Second-order bounds on the occupation of π₆ in methyl methacrylate

Methyl methacrylate, C₅H₈O₂, has the SMILES C=C(C)C(=O)OC, whose order numbers its heavy atoms. Its heavy atoms are held planar, with these (x, y, z) in Å and their images under x → −x: C1 (0, −1.45, 1.28), C2 (0, −0.14, 1.01), C3 (0, 0.93, 2.07), C4 (0, 0.37, −0.39), O5 (0, 1.56, −0.68), O6 (0, −0.61, −1.32), C7 (0, −0.16, −2.69), H on C1 (0, −2.19, 0.49), H on C1 (0, −1.81, 2.30), H on C3 (0.88, 1.58, 1.97), H on C3 (0, 0.49, 3.07), H on C7 (−0.89, 0.45, −2.89), H on C7 (0, −1.06, −3.29). π means odd in x. Ĥ is the Coulomb Hamiltonian of 8 of its 10 valence π electrons (46 electrons in all are frozen) in 8 orbitals: π₂² π₃² π₄² π₅² of Hartree–Fock (RHF) in cc-pVDZ, and the 4 virtual π combinations closest to the STO-3G space. Its rounded integrals define a finite-basis problem, not the continuum one. Energies are in Eh, with totals counted from E(RHF) = −343.743 Eh. The Fock levels are π₂ −0.575 (35% each on C3 and H), π₃ −0.534 (29% on H), π₄ −0.454 (44% on O6), π₅ −0.375 (45% on C1), π₆ 0.191 (34% on C1), π₇ 0.358, π₈ 0.623 (52% on H) and π₉ 0.654. Percentages are uncertified weights of orbitals on atoms (all H together) and, below, of vectors in excitations i → a of the RHF determinant (only the largest are listed).

ψ is the lowest of 1764 ¹A′ states (in Cs), and A is the occupation of π₆, the number of electrons in that orbital. Operators are projected on these states. Enclose ⟨A⟩ in ψ with a width quadratic in the error of the trial states φ: configuration interaction truncated by excitation rank. A sharp floor under the second level may be used. Bounds are rounded outwards. Widths are taken from the printed bounds; other table entries, intermediate steps and diagnostics use unrounded values.

As exceptions, shares of the width and ratios quoted in the text come from the printed numbers. The bound s on the sine of φ's angle to ψ is rounded up.

The one-electron matrix of A has the rounded eigenvalues 0 (×7), 1. Filling the unrounded ones from either end with 4 pairs gives A₋ = 0 ≤ A ≤ A₊ = 2. The second ¹A′ level (49% π₅ → π₆), rounded down, is β = 0.328. A verified Cholesky factorization of Ĥ − β plus a rank-one term proves that only ψ lies below it (this step needs the whole matrix, and is not timed below). Let E and a be the means in φ, r = (Ĥ − E)φ, σ = ‖r‖ and f = (A − a)φ. By Temple and Eckart, the sine of φ's angle to ψ is at most s = σ/√(σ² + (β − E)²).

For x ⊥ φ, subtracting [Ĥ, |x⟩⟨φ| − |φ⟩⟨x|] from A leaves ⟨A⟩ unchanged since ψ is an eigenstate (the hypervirial theorem). In φ, the mean becomes a′ = a − 2⟨r, x⟩ and the spread ρ = ‖f − Kx‖, where K is Ĥ − E projected off φ. Splitting ψ along and across φ then puts ⟨A⟩ between a′ ∓ 2sρ + s²(A∓ − a′ ∓ 2σ‖x‖), and solving Kx ≈ f removes the term linear in s.

CISDTQ5 has E = −0.0542 and σ = 0.007073, so s = 0.007073/√(0.007073² + 0.3822²) ≈ 0.0186. It has a = 0.067464, ‖f‖ = 0.3261 and ⟨r, f⟩ = 0. On f, K has mean 0.74896 and root mean square 0.77695, so the best multiple is x = (0.74896/0.77695²) f = 1.24 f, with ρ = 0.3261×√(1 − (0.74896/0.77695)²) ≈ 0.0867. With x minimizing ρ among m vectors f, Kf, …:
m | ms | ρ | ‖x‖ | a′ | 2sρ | lower | upper
0 | – | 0.326 | 0 | 0.067464 | 0.0121 | 0.055 | 0.081
1 | 7 | 0.0867 | 0.405 | 0.067464 | 0.00321 | 0.0642 | 0.0714
2 | 15 | 0.0440 | 0.453 | 0.067608 | 0.00163 | 0.0659 | 0.0700
4 | 24 | 0.0155 | 0.478 | 0.067505 | 0.000574 | 0.0669 | 0.0688
8 | 35 | 0.00144 | 0.486 | 0.067515 | 5.32×10⁻⁵ | 0.06743 | 0.06824
16 | 52 | 1.47×10⁻⁵ | 0.486 | 0.067516 | 5.45×10⁻⁷ | 0.06748 | 0.06819

At m = 16 the bounds are 0.067516 − 5.45×10⁻⁷ − 0.000342×(0.068 + 0.0069) and 0.067516 + 5.45×10⁻⁷ + 0.000342×(1.932 + 0.0069). The two terms in ρ are then 0.15% of the width, against 93% at m = 0. The last x is 50% π₅² → π₆², 10% π₅² → π₆ π₇ and 5.9% π₄² → π₆², and its largest contributions to a′ − a are 9.6×10⁻⁶ (π₂² π₃ π₄ π₅² → π₆² π₇² π₉²), 7.7×10⁻⁶ (π₂² π₄² π₅² → π₆² π₇² π₉²) and 6.7×10⁻⁶ (π₃² π₄² π₅² → π₆² π₇² π₈²).

Diagonalization gives 0.0675237, from which these errors are counted. Each row uses the first m within 15% of its best width, and the last column divides its width by 0.0675, the distance from RHF's 0 to the uncertified true 0.0675 (A₋ or A₊ marks a bound no better than that):
φ | dimension | σ | s | error of a | of the last a′ | width at m = 0 | m used | lower | upper | relative width
RHF | 1 | 0.233 | 0.580 | −0.068 | −0.068 | 0.68 | 0 | A₋ | 0.68 | 10
CISD | 153 | 0.0621 | 0.162 | −0.0063 | −0.0017 | 0.22 | 8 | 0.062 | 0.119 | 0.84
CISDT | 569 | 0.0603 | 0.157 | −0.0056 | −0.0015 | 0.21 | 8 | 0.062 | 0.116 | 0.80
CISDTQ | 1195 | 0.00783 | 0.0205 | −7.9×10⁻⁵ | −9.9×10⁻⁶ | 0.028 | 8 | 0.06742 | 0.06839 | 0.014
CISDTQ5 | 1611 | 0.00707 | 0.0186 | −6.0×10⁻⁵ | −7.7×10⁻⁶ | 0.026 | 16 | 0.06748 | 0.06819 | 0.011
CISDTQ56 | 1747 | 0.000443 | 0.00116 | −1.9×10⁻⁷ | −1.6×10⁻⁸ | 0.0016 | 16 | 0.0675235 | 0.0675263 | 4.1×10⁻⁵

For RHF the commutator gains less than 15%. From CISD to CISDTQ56, s falls 140-fold, the plain width 140-fold and the corrected one 20000-fold. The largest changes of occupation from RHF are π₃ −0.016, π₄ −0.024, π₅ −0.067, π₆ +0.068 and π₇ +0.038 (uncertified).

Changing O6–C7 from 1.44 Å (moving its two sides rigidly), with new orbitals, CISDTQ56 gives:
O6–C7 | RHF | range | s | m | ρ | a′ | lower | upper
1.30 Å | 0 | [0, 2] | 0.0013 | 16 | 1.3×10⁻⁵ | 0.0696309 | 0.0696307 | 0.0696342
1.60 Å | 0 | [0, 2] | 0.0011 | 16 | 1.1×10⁻⁵ | 0.0659687 | 0.0659686 | 0.0659707
1.70 Å | 0 | [0, 2] | 0.00089 | 16 | 1.2×10⁻⁵ | 0.0657276 | 0.0657275 | 0.0657292

So ⟨A⟩ falls at each step from 1.30 Å to 1.70 Å.